Which operators carry a lower bound: one C–H σ bond and one unpaired electron of H₃C···H···C≡CH with H1 2.37 Å from C2 and 1.06 Å from C6

The reacting complex H₃C···H···C≡CH, with H1 2.37 Å from C2 and 1.06 Å from C6, in a straight line. We keep 3 electrons in 3 localized ROHF/cc-pVDZ orbitals of the doublet, and freeze the other 20. Filled in the mean field: 1 = σ(H1–C6). Half filled: 2 = sp(C2). Empty: 3 = σ*(H1–C6).

Let a_p and b_p remove an up and a down electron from orbital p, and E_pq = a_p†a_q + b_p†b_q. Then H = Σ h_pq E_pq + ½ Σ (pq|rs) (E_pq E_rs − δ_qr E_ps) is defined by these rounded integrals, with h_pq = h_qp and (pq|rs) = (qp|rs) = (rs|pq). Any others are set to zero. That can drop small repulsion integrals, apart from their mean field, which we add to h. With that and the rounding, this H is only a model of the active space. Energies are in millihartree.
h11 = −1674, h22 = −890, h33 = −713, h12 = 12, h13 = −24, h23 = −68
(11|11) = 709, (11|22) = 227, (11|33) = 664, (22|22) = 576, (22|33) = 258, (33|33) = 683
(12|12) = 5, (13|13) = 155, (23|23) = 15
(11|12) = −33, (11|13) = −15, (11|23) = 42, (22|12) = 20, (22|13) = 37, (22|23) = −49, (33|12) = −23, (33|13) = 21, (33|23) = 41
(12|13) = 16, (12|23) = −4, (13|23) = −6

E₀ is the lowest energy of this finite-basis H for 3 electrons with total spin 1/2. ⟨H⟩ is linear in the moments γ_pq = ⟨E_pq⟩ and Γ(pq|rs) = ⟨E_pq E_rs⟩ − δ_qr γ_ps, the spin-free one- and two-electron reduced density matrices (RDMs). As H is real, we can take the state to be real, with γ_pq = γ_qp and Γ(pq|rs) = Γ(rs|pq) = Γ(qp|sr). Minimizing ⟨H⟩ over all values of the moments that meet a chosen set of necessary conditions is a semidefinite program, and gives a lower bound (the variational 2-RDM method, or bootstrap).

Our operators are the excitations E_pq, the triplet excitations M_pq = √6 b_p†a_q, the singlet pairs S_pq = b_q a_p + b_p a_q, the triplet pairs T_pq = √6 a_q a_p, the hole pairs S† and T†, and c_p = √2 a_p and c†. The square roots only clear fractions. Averaging a state over all directions of its spin leaves γ and Γ unchanged, so we always do so, for trial states too. Then γ and Γ determine the averages of our operators' products. Normal ordering gives
⟨M_pq†M_rs⟩ = 3δ_pr γ_qs − Γ(qp|rs) − 2Γ(qs|rp)
⟨S_pq†S_rs⟩ = Γ(pr|qs) + Γ(ps|qr)
For holes, add 2δ_pq w_rs + 2δ_rs w_pq − δ_ps w_rq − δ_rq w_ps to each Γ(pq|rs), where w = δ − γ.

The N-representability conditions that we impose are:
- Sum rules, two for the number of electrons and one for the total spin: R = Σ γ_pp − 3, R_pq = Σ_r Γ(pq|rr) − 2γ_pq and V = Σ Γ(pq|qp) are zero.
- Box bounds: 0 ≤ γ_pp ≤ 2, 0 ≤ Γ(pp|qq) ≤ 4, and any other γ is within ±1 and Γ within ±2.
- ⟨A†A⟩ ≥ 0 for each single operator A above.
- The square O†O has ⟨O†O⟩ ≥ 0 for every real combination O of the operators in a chosen basis, so that their moment matrix ⟨A†B⟩ is positive semidefinite. It has a block for each type of operator, and the constant 1 counts as type E. Complete blocks give the P (S, T), Q (S†, T†) and G (E, M) conditions.

This H is small enough to diagonalize, so we do that first. To make a trial state, we take the main kets of the exact lowest state, and optimize and round their amplitudes. This trial state, which we don't normalize, gives an upper bound. In its kets, pq creates the singlet pair a_p†b_q† + a_q†b_p†, pp creates a_p†b_p†, and a lone p creates a_p†.
ψ = 200|11 2⟩ − 16|33 2⟩ + 3|22 3⟩ − |23 1⟩ − |33 1⟩
Its energy is U ≈ −3092.619, and its correlation energy, counted from its first ket, is 12.6. The orbitals hold 1.99, 1.00 and 0.01 electrons. By the gap we mean U minus the lower bound, and by a gain or loss a rise or fall of the lower bound. We also use E₀ to judge our progress and decide when to stop.

We start with all 43 operators in the basis. The bound is then −3092.650, and the gap is 0.031. Adding the T1 and T2 conditions as well, ⟨O†O + OO†⟩ ≥ 0 for every cubic O, would leave 0.014. The question is which of our operators the bound needs, if we let the gap grow to a limit of about 1.4. Choices are made before rounding, and ties or very near ties are broken arbitrarily. Gains, losses and computed bounds follow from the rounded gaps, so a very small gain or loss shows as zero. Moments, matrix entries, weights and other diagnostics are each rounded from unrounded values, so they can disagree in the last digits, or show as zero when small. Numbers are computed in floating point unless they are called proved. Proved bounds are rounded outwards, and the windows between them come from the printed numbers, as do percentages. By the minimizer we mean the optimal moments, taken near their analytic centre if they aren't unique.

Leaving aside the smallest blocks:
block | operators | gap without it | gap with no other block
E | 10 | 0.031 | 12.34
M | 9 | 0.528 | 4.92
S | 6 | 0.472 | 230.6
S† | 6 | 0.099 | 217.5
T | 3 | 0.034 | 1430
T† | 3 | 0.031 | 1390

The dual solution is a certificate: it writes ⟨H⟩ as the bound plus nonnegative terms, such as weighted squares. A term's slack is its value in ψ, so the slacks add up to the gap and show where the bound, or ψ, falls short. In a tight certificate, an operator's square can therefore have a large weight only if the operator nearly annihilates ψ. A certificate's split into squares isn't unique, so squares that we quote in different places can come from different splits.

These are some of the certificate's main squares:
weight | operator | slack
419 | S13 − 0.19 S33 − 0.11 S22 − 0.03 S23 + … | 0.001
282 | M13 − 0.19 M33 − 0.11 M11 − 0.08 M31 + … | 0.017
118 | S22 − 0.36 S23 − 0.04 S33 + … | 0.004
104 | S13† − 0.58 S11† + 0.4 S22† + 0.24 S12† + … | 0.003
56 | T13 − 0.06 T23 | 0.003
56 | S22† + 0.46 S11† + 0.14 S12† + 0.04 S33† + … | 0.001
17 | M11 + 0.05 M33 − 0.03 M12 + … | 0.003
Since S13 takes an electron from the nearly empty σ*(H1–C6), it nearly annihilates ψ, and its square averages to about 0 there.
To see why M13 and M31 go together, note that M13|33 2⟩ = −M31|11 2⟩. These kets have amplitudes −16 and 200 in ψ, so they cancel in M13 − 0.08 M31. Its square averages to 0.00082 in ψ, against 0.039 for M13 alone.
Since S23 takes an electron from the nearly empty σ*(H1–C6), it nearly annihilates ψ, and its square averages to only 0.0067 there.

Losses from leaving out sum rules instead: the R_pp → 0.028; the other R_pq → 0.000; the spin rules → 0.013; all but R → 0.053.

We first remove the whole of blocks E, T, T†, c and c†, which leaves a gap of 0.034. From here we remove one operator at a time. Removing an operator is like adding an infinite ε to its diagonal entry in the moment matrix. As ε grows, the bound falls at the rate Z, the operator's diagonal entry in the certificate's Gram matrix. But Z shrinks as other operators take over, at first over the range r = −Z/(dZ/dε). So Zr is a rough guide to the loss. It is usually too low, and far too low if the others can't take over fully. One extra solve gives Z and r for every operator, from the interior-point solver's Hessian on the central path at a barrier weight of gap/200. The first time, we try every removal by solving again. After that we try the four with the least Zr, five at random, and those that lost least when last tried. We take the one that loses least, and the tables show it with a random sample of the others that we tried.

With 21 operators left, the gap is 0.034. We try 21 removals, and show 7.
operator | Z | r | Zr | loss
M12 | 0.28 | 0.027 | 0.008 | 0.019
M23 | 0.15 | 0.011 | 0.002 | 0.003
M31 | 1.8 | 0.49 | 0.88 | 0.452
M32 | 0.0038 | 3.1 | 0.012 | 0.025
M33 | 21 | 0.00027 | 0.006 | 0.012
S33 | 22 | 0.00029 | 0.006 | 0.360
S22† | 80 | 0.0019 | 0.15 | 0.203
We remove M23, which moves an electron from σ*(H1–C6) to sp(C2) and flips its spin. That makes S11† matter more: its loss rises from 0.035 to 0.070.
The new minimizer has this moment matrix. For A = M33, B = M23 and C = M13,
⟨A†A⟩ = 3γ33 − 3Γ(33|33) = 0.000175
⟨A†B⟩ = −3Γ(23|33) = −0.00203, ⟨B†B⟩ = 3γ33 − 2Γ(22|33) − Γ(23|32) = 0.0194
⟨A†C⟩ = −3Γ(13|33) = 0.0013, ⟨B†C⟩ = −2Γ(12|33) − Γ(13|32) = −0.001, ⟨C†C⟩ = 3γ33 − 2Γ(11|33) − Γ(13|31) = 0.04
So O = A + 0.1B − 0.03C has ⟨O†O⟩ = −0.000073, against 0.00024 in ψ.

With 20 operators left, the gap is 0.037. We try 8 removals, and show 7.
operator | Z | r | Zr | loss
M11 | 23 | 0.00050 | 0.012 | 0.007
M13 | 283 | 0.0039 | 1.1 | 0.461
M21 | 0.048 | 4.0 | 0.19 | 0.138
M33 | 8.5 | 0.00035 | 0.003 | 0.009
S12 | 0.0049 | 1.3 | 0.006 | 0.012
S33 | 11 | 0.00059 | 0.006 | 0.376
S23† | 0.027 | 0.32 | 0.009 | 0.018
We remove M11, which flips the spin in σ(H1–C6). That makes M13 matter more: its loss rises from 0.461 to 0.601.
The new minimizer has γ13 = 0.0052 (0.0046 in ψ; coefficient −48 in ⟨H⟩, counting every term with this moment). For A = M11, B = M13, C = M31 and D = M21,
⟨A†A⟩ = 3γ11 − 3Γ(11|11) = 0
⟨A†B⟩ = 3γ13 − 3Γ(11|13) = −0.00138, ⟨B†B⟩ = 3γ33 − 2Γ(11|33) − Γ(13|31) = 0.0388
⟨A†C⟩ = −3Γ(11|13) = −0.0170, ⟨B†C⟩ = −3Γ(13|13) = 0.4763, ⟨C†C⟩ = 3γ11 − 2Γ(11|33) − Γ(13|31) = 5.96
⟨A†D⟩ = −3Γ(11|12) = −0.0131, ⟨B†D⟩ = −3Γ(12|13) = 0.038, ⟨C†D⟩ = −2Γ(11|23) − Γ(12|31) = 0.00, ⟨D†D⟩ = 3γ11 − 2Γ(11|22) − Γ(12|21) = 2.98
So O = A − 0.35B + 0.03C + 0.01D has ⟨O†O⟩ = −0.00017, against 0.00027 in ψ.

With 19 operators left, the gap is 0.044. We try 12 removals, and show 8.
operator | Z | r | Zr | loss
M12 | 0.26 | 0.029 | 0.008 | 0.019
M33 | 5.5 | 0.00040 | 0.002 | 0.007
S11 | 0.084 | 0.11 | 0.009 | 0.019
S22 | 128 | 0.024 | 3.1 | 1.626
S33 | 8.0 | 0.00070 | 0.006 | 0.430
S13† | 80 | 0.00080 | 0.064 | 5.06
S22† | 67 | 0.0029 | 0.19 | 0.666
S33† | 0.27 | 0.084 | 0.023 | 0.158
We remove M33, which flips the spin in σ*(H1–C6).
The new minimizer has this moment matrix. For A = M33, B = M13, C = M31 and D = M21,
⟨A†A⟩ = 3γ33 − 3Γ(33|33) = 0.000048
⟨A†B⟩ = −3Γ(13|33) = 0.001469, ⟨B†B⟩ = 3γ33 − 2Γ(11|33) − Γ(13|31) = 0.03884
⟨A†C⟩ = 3γ13 − 3Γ(13|33) = 0.01652, ⟨B†C⟩ = −3Γ(13|13) = 0.4768, ⟨C†C⟩ = 3γ11 − 2Γ(11|33) − Γ(13|31) = 5.961
⟨A†D⟩ = −Γ(12|33) − 2Γ(13|32) = 0.0001, ⟨B†D⟩ = −3Γ(12|13) = 0.036, ⟨C†D⟩ = −2Γ(11|23) − Γ(12|31) = 0.00, ⟨D†D⟩ = 3γ11 − 2Γ(11|22) − Γ(12|21) = 2.98
So O = A − 0.46B + 0.034C + 0.006D has ⟨O†O⟩ = −0.000075, against 0.00082 in ψ.

With 18 operators left, the gap is 0.051. We try 9 removals, and show 5.
operator | Z | r | Zr | loss
M12 | 0.53 | 0.027 | 0.014 | 0.021
S11 | 0.058 | 0.082 | 0.005 | 0.102
S12 | 0.0050 | 1.1 | 0.006 | 0.013
S13 | 420 | 0.0020 | 0.84 | 6.38
S23† | 0.021 | 0.31 | 0.007 | 0.014
We remove S12, which takes a singlet pair from σ(H1–C6) and sp(C2). That makes M31 matter more: its loss rises from 0.605 to 1.312.
The new minimizer has Γ(23|23) = −0.00031 (0.00000 in ψ; coefficient 15 in ⟨H⟩) and Γ(12|22) = 0.008 (0.000 in ψ; coefficient 40 in ⟨H⟩). For A = S33, B = S22, C = S11 and D = S12,
⟨A†A⟩ = 2Γ(33|33) = 0.02592
⟨A†B⟩ = 2Γ(23|23) = −0.00062, ⟨B†B⟩ = 2Γ(22|22) = 0.00094
⟨A†C⟩ = 2Γ(13|13) = −0.3181, ⟨B†C⟩ = 2Γ(12|12) = −0.0004, ⟨C†C⟩ = 2Γ(11|11) = 3.974
⟨A†D⟩ = 2Γ(13|23) = 0.0088, ⟨B†D⟩ = 2Γ(12|22) = 0.015, ⟨C†D⟩ = 2Γ(11|12) = 0.02, ⟨D†D⟩ = Γ(11|22) + Γ(12|21) = 0.99
So O = A + 0.8B + 0.08C − 0.02D has ⟨O†O⟩ = −0.00048, against 0.00067 in ψ.

With 17 operators left, the gap is 0.064. We try 11 removals, and show 8.
operator | Z | r | Zr | loss
M12 | 0.68 | 0.027 | 0.018 | 0.030
M21 | 0.046 | 5.5 | 0.25 | 0.189
M31 | 1.9 | 1.1 | 2.1 | 1.312
M32 | 0.0089 | 81 | 0.72 | 0.991
S22 | 115 | 0.012 | 1.4 | 1.691
S33 | 5.6 | 0.00039 | 0.002 | 2.116
S11† | 29 | 0.00058 | 0.017 | 77.3
S33† | 0.18 | 0.083 | 0.015 | 0.201
We remove M12, which moves an electron from sp(C2) to σ(H1–C6) and flips its spin.

With 16 operators left, the gap is 0.094. We try 9 removals, and show 6.
operator | Z | r | Zr | loss
M13 | 265 | 0.0034 | 0.90 | 1.282
M21 | 0.055 | 2.2 | 0.12 | 0.172
S11 | 0.19 | 0.23 | 0.044 | 0.385
S13 | 311 | 0.00051 | 0.16 | 19.67
S11† | 59 | 0.00043 | 0.025 | 86.4
S33† | 0.37 | 0.064 | 0.024 | 0.263
We remove M21, which moves an electron from σ(H1–C6) to sp(C2) and flips its spin.
The new minimizer has Γ(12|23) = 0.019 (0.006 in ψ; coefficient −8 in ⟨H⟩) and Γ(12|13) = −0.019 (−0.015 in ψ; coefficient 32 in ⟨H⟩). For A = M13, B = M31, C = M21 and D = M22,
⟨A†A⟩ = 3γ33 − 2Γ(11|33) − Γ(13|31) = 0.03914
⟨A†B⟩ = −3Γ(13|13) = 0.4774, ⟨B†B⟩ = 3γ11 − 2Γ(11|33) − Γ(13|31) = 5.960
⟨A†C⟩ = −3Γ(12|13) = 0.057, ⟨B†C⟩ = −2Γ(11|23) − Γ(12|31) = 0.00, ⟨C†C⟩ = 3γ11 − 2Γ(11|22) − Γ(12|21) = 2.98
⟨A†D⟩ = −2Γ(12|23) − Γ(13|22) = −0.045, ⟨B†D⟩ = −2Γ(12|23) − Γ(13|22) = −0.04, ⟨C†D⟩ = 3γ12 − 3Γ(12|22) = 0.00, ⟨D†D⟩ = 3γ22 − 3Γ(22|22) = 3.00
So O = A − 0.08B − 0.02C + 0.01D has ⟨O†O⟩ = −0.00072, against 0.00023 in ψ.

With 15 operators left, the gap is 0.266. We try 10 removals, and show 7.
operator | Z | r | Zr | loss
M32 | 0.018 | 23 | 0.41 | 0.893
S11 | 0.43 | 0.39 | 0.17 | 0.607
S13 | 285 | 0.00062 | 0.18 | 19.97
S33 | 64 | 0.0029 | 0.19 | 29.35
S22† | 55 | 0.0028 | 0.15 | 150.1
S23† | 0.30 | 3.6 | 1.1 | 3.38
S33† | 1.3 | 0.68 | 0.88 | 2.023
We remove S11, which takes a singlet pair from σ(H1–C6). That makes M31 matter more: its loss rises from 1.110 to 4.52.
The new minimizer has Γ(23|33) = −0.009 (0.001 in ψ; coefficient 82 in ⟨H⟩), Γ(11|11) = 1.98, Γ(12|13) = −0.03, Γ(13|13) = −0.165, Γ(22|33) = 0.015, Γ(23|32) = −0.001 and Γ(33|33) = 0.013. For O = S33 + 0.7 S23 + 0.1 S11,
⟨O†O⟩ = 2Γ(33|33) + 0.49[Γ(22|33) + Γ(23|32)] + 0.02Γ(11|11) + 2.8Γ(23|33) + 0.4Γ(13|13) + 0.28Γ(12|13) = 0.026 + 0.007 + 0.040 − 0.025 − 0.066 − 0.008 = −0.026, against 0.0043 in ψ.

With 14 operators left, the gap is 0.873. We try 12 removals, and show 6.
operator | Z | r | Zr | loss
M22 | 0.020 | 18 | 0.36 | 0.518
M32 | 0.016 | 21 | 0.34 | 0.727
S22 | 64 | 0.021 | 1.3 | 146.5
S11† | 148 | 0.011 | 1.6 | 267.3
S22† | 112 | 0.00081 | 0.091 | 160.1
S33† | 1.0 | 1.0 | 1.0 | 2.27
We remove M22, which flips the spin in sp(C2).
The new minimizer has Γ(12|23) = 0.10 (0.01 in ψ; coefficient −8 in ⟨H⟩). For A = M13, B = M31 and C = M22,
⟨A†A⟩ = 3γ33 − 2Γ(11|33) − Γ(13|31) = 0.043
⟨A†B⟩ = −3Γ(13|13) = 0.502, ⟨B†B⟩ = 3γ11 − 2Γ(11|33) − Γ(13|31) = 5.95
⟨A†C⟩ = −2Γ(12|23) − Γ(13|22) = −0.22, ⟨B†C⟩ = −2Γ(12|23) − Γ(13|22) = −0.22, ⟨C†C⟩ = 3γ22 − 3Γ(22|22) = 3.00
So O = A − 0.1B + 0.07C has ⟨O†O⟩ = −0.011, against 0.016 in ψ.

Every removal that we try now would take the gap past our limit, so we stop. A check of all the removals shows that the cheapest, of M32, would raise it to 1.942. We end with these 13 operators, for which the bound is −3094.010 and the gap is 1.391:
Complete blocks: S†
Block M: M13, M31, M32
Block S: all but S11 and S12

Losses don't add. Two operators that can stand in for each other lose more together than the sum, and two that need each other lose less. We try a random 40 of the 65 pairs that share an orbital or a block. These are the three that lose most relative to the sum, the two that lose least, and three more at random:
A | B | without A | without B | without both
M13 | M31 | 4.00 | 4.00 | 4.00
M13 | S11† | 4.00 | 360 | 658
M13 | S12† | 4.00 | 293.5 | 324
M31 | S33† | 4.00 | 5.99 | 301
M32 | S33† | 0.551 | 5.99 | 30.0
S13 | S12† | 58.1 | 293.5 | 385
S13 | S13† | 58.1 | 288.5 | 358
S22 | S23 | 154.9 | 160.1 | 168.9

For comparison, a greedy search upwards from an empty basis picks these, with the gap after each: S22 and S23 → 1101; S11 and S33 → 705; S12 → 491; S13 → 230.6; S11† and S13† → 115.9; S12† and S22† → 5.32; S23† → 3.06; S33† → 0.656.

For a proof in whole numbers, we take the conditions that we chose, and leave out operators or split blocks wherever that loses little. We then search for whole numbers near their sum-of-squares certificate for 40⟨H⟩, by lattice reduction and simulated annealing, having found nothing good enough for 10⟨H⟩ or 20⟨H⟩. Each Gram matrix Z below is given by its lower triangle. It is positive semidefinite, since in Gaussian elimination every pivot is positive, and so Σ Z_AB ⟨A†B⟩ ≥ 0.

M13: 8802
M31: −750 64
M32: 70 −6 1
Pivots: 8802, 0.09, 0.43

S13: 7511
S22: −955 1981
S23: −268 −1473 1960
S33: −440 120 273 179
Pivots: 7511, 1860, 729, 20

S13†: 8949
S22†: 875 6828
S11†: −1120 50 5315
S12†: 640 743 −317 1594
S33†: 40 30 425 −15 36
S23†: 22 −27 320 −160 27 35
Pivots: 8949, 6742, 5171, 1467, 0.06, 0.03

Single squares, with |O|² = O†O: 2960|M11|²
Sum rules: −17944 R + 13127 R11 − 1372 R12 + 3280 R13 − 5641 R22 + 2080 R23 + 13927 R33 − 697 V
Subtract the averages of all these from 40⟨H⟩. For example, these coefficients of 40⟨H⟩ split as follows:
γ13: −1920 = 4640 (S†) − 6560 (sum rules)
γ23: −5440 = −1280 (S†) − 4160 (sum rules)
Γ(11|13): −1200 = −4480 (S†) + 3280 (sum rules)
Γ(12|13): 1280 = 1280 (S†)
Γ(12|21): 200 = 1594 (S†) − 1394 (sum rules)
Γ(13|13): 6200 = 4500 (M) + 1700 (S†)
Γ(13|22): 2960 = −320 (S†) + 3280 (sum rules)
Γ(22|23): −3920 = −5892 (S) − 108 (S†) + 2080 (sum rules)
Γ(23|33): 3280 = 1092 (S) + 108 (S†) + 2080 (sum rules)
The remainder is −123704 − 31γ11 + 778Γ(11|33) + 240Γ(22|22) + 41Γ(22|33), which by the box bounds is at least −123766.
So E₀ ≥ −123766/40. The computed bound was −3094.010, so this shorter proof gives up 0.140.

With the trial state, we have proved −3094.150 ≤ E₀ ≤ −3092.618, a window of 1.532, or 12% of ψ's correlation energy. Our earlier diagonalization gave E₀ ≈ −3092.633, so the lower bound is off by 1.517 and the upper by 0.015.